Two strictly correlated electrons in a nanocrystal of 10 cubes

In continuous space, the density ρ is constant on unit cubes, listed with their lowest corners: A (1,0,0) 0.1, B (0,1,0) 0.2, C (1,1,0) 0.1, D (1,0,1) 0.1, E (2,0,1) 0.1, F (0,1,1) 0.3, G (1,1,1) 0.2, H (0,2,1) 0.4, J (2,0,2) 0.1, K (0,1,2) 0.4. Pairs at distance d repel with w = 1/√(d² + 1). V is the least mean repulsion of any plan, a joint distribution of the 2 positions with density ρ.

Bounds on V are rounded outwards (lower ones down, upper ones up), and the constant κ is rounded up. Gaps come from the printed numbers.

With ∫rρ = (1.9, 3, 3.1) and ∫r²ρ = 14.20, the mean d² of a pair is at most 2(14.20 − 22.22/2) = 6.18, which would need a fixed centre of mass. As w is falling and convex in d², V ≥ 0.373.

A plan on cell centres becomes a continuous one, with the same distances, when all particles slide together across their cells. This one gives V ≤ 0.473:
probability | cells | d² | repulsion, rounded
0.1 | AF | 3 | 0.500
0.2 | BK | 4 | 0.447
0.1 | CK | 5 | 0.408
0.1 | DH | 5 | 0.408
0.1 | EF | 5 | 0.408
0.1 | FJ | 6 | 0.378
0.2 | GH | 2 | 0.577
0.1 | HK | 2 | 0.577

For a lower bound, take any plan and round each coordinate up or down at random, independently and without bias, to a mesh of spacing h. That adds a variance of h²/6 on average, so if w″ ≤ κ the repulsion rises by at most κh²/6 for each pair and axis, or κh²/2 in all. Here w″ peaks at d² = 1.5, and κ = 0.203 suffices. Whatever the plan, each cell's weight goes equally to its corners, giving node occupations m. So for any potential u on the nodes, the rounded plan costs at least the mesh bound, Σmu + min(repulsion − Σu), minimized over all their configurations. For h = 1, with an optimal u rounded:
y = 0, z = 0, x = 1, 2: m = 0.0125, 0.0125; u = 0.043, 0.026
y = 1, z = 0, x = 0, 1, 2: m = 0.025, 0.05, 0.025; u = 0.088, 0.118, 0.088
y = 2, z = 0, x = 0, 1, 2: m = 0.025, 0.0375, 0.0125; u = 0.105, 0.133, 0.073
y = 0, z = 1, x = 1, 2, 3: m = 0.025, 0.0375, 0.0125; u = 0.118, 0.088, 0.026
y = 1, z = 1, x = 0, 1, 2, 3: m = 0.0625, 0.125, 0.075, 0.0125; u = 0.195, 0.225, 0.15, 0.058
y = 2, z = 1, x = 0, 1, 2: m = 0.1125, 0.15, 0.0375; u = 0.182, 0.244, 0.135
y = 3, z = 1, x = 0, 1: m = 0.05, 0.05; u = 0.105, 0.135
y = 0, z = 2, x = 1, 2, 3: m = 0.0125, 0.0375, 0.025; u = 0.131, 0.101, 0.039
y = 1, z = 2, x = 0, 1, 2, 3: m = 0.0875, 0.125, 0.0625, 0.025; u = 0.209, 0.24, 0.162, 0.073
y = 2, z = 2, x = 0, 1, 2: m = 0.1375, 0.1625, 0.025; u = 0.195, 0.256, 0.15
y = 3, z = 2, x = 0, 1: m = 0.05, 0.05; u = 0.119, 0.15
y = 0, z = 3, x = 2, 3: m = 0.0125, 0.0125; u = 0.039, 0
y = 1, z = 3, x = 0, 1, 2, 3: m = 0.05, 0.05, 0.0125, 0.0125; u = 0.101, 0.131, 0.101, 0.039
y = 2, z = 3, x = 0, 1: m = 0.05, 0.05; u = 0.119, 0.15
Rounded down, Σmu is 0.3322 and the minimum is 0.0329, with particles at (0, 2, 0) and (1, 1, 2).

Finer meshes, with upper bounds from sliding plans across cells of side h (the best of which stands for V in gap/V), give
h | nodes | mesh bound | κh²/2, rounded up | V ≥ | V ≤ | gap/V | time
1 | 40 | 0.365 | 0.102 | 0.263 | 0.473 | 51% | 0.01 s
1/2 | 177 | 0.396 | 0.026 | 0.370 | 0.423 | 13% | 0.05 s
1/3 | 472 | 0.4029 | 0.0113 | 0.3916 | 0.4149 | 5.7% | 0.2 s
1/4 | 985 | 0.4054 | 0.0064 | 0.3990 | 0.4123 | 3.2% | 1 s

Averages over the finest plan (uncertified):
one electron in | its partner's position | distance
A, around (1.5, 0.5, 0.5) | (0.6, 2.1, 1.9) | 2.4
B, around (0.5, 1.5, 0.5) | (0.8, 1.6, 2.4) | 2.1
C, around (1.5, 1.5, 0.5) | (0.3, 1.5, 2.3) | 2.3
D, around (1.5, 0.5, 1.5) | (0.5, 2.5, 1.5) | 2.4
E, around (2.5, 0.5, 1.5) | (0.4, 1.9, 1.6) | 2.6
F, around (0.5, 1.5, 1.5) | (1.8, 1.3, 1.7) | 2.3
G, around (1.5, 1.5, 1.5) | (0.1, 1.8, 1.6) | 1.9
H, around (0.5, 2.5, 1.5) | (1.3, 0.8, 1.6) | 2.2
J, around (2.5, 0.5, 2.5) | (0.5, 1.8, 1.3) | 2.7
K, around (0.5, 1.5, 2.5) | (1.0, 1.6, 0.7) | 2.2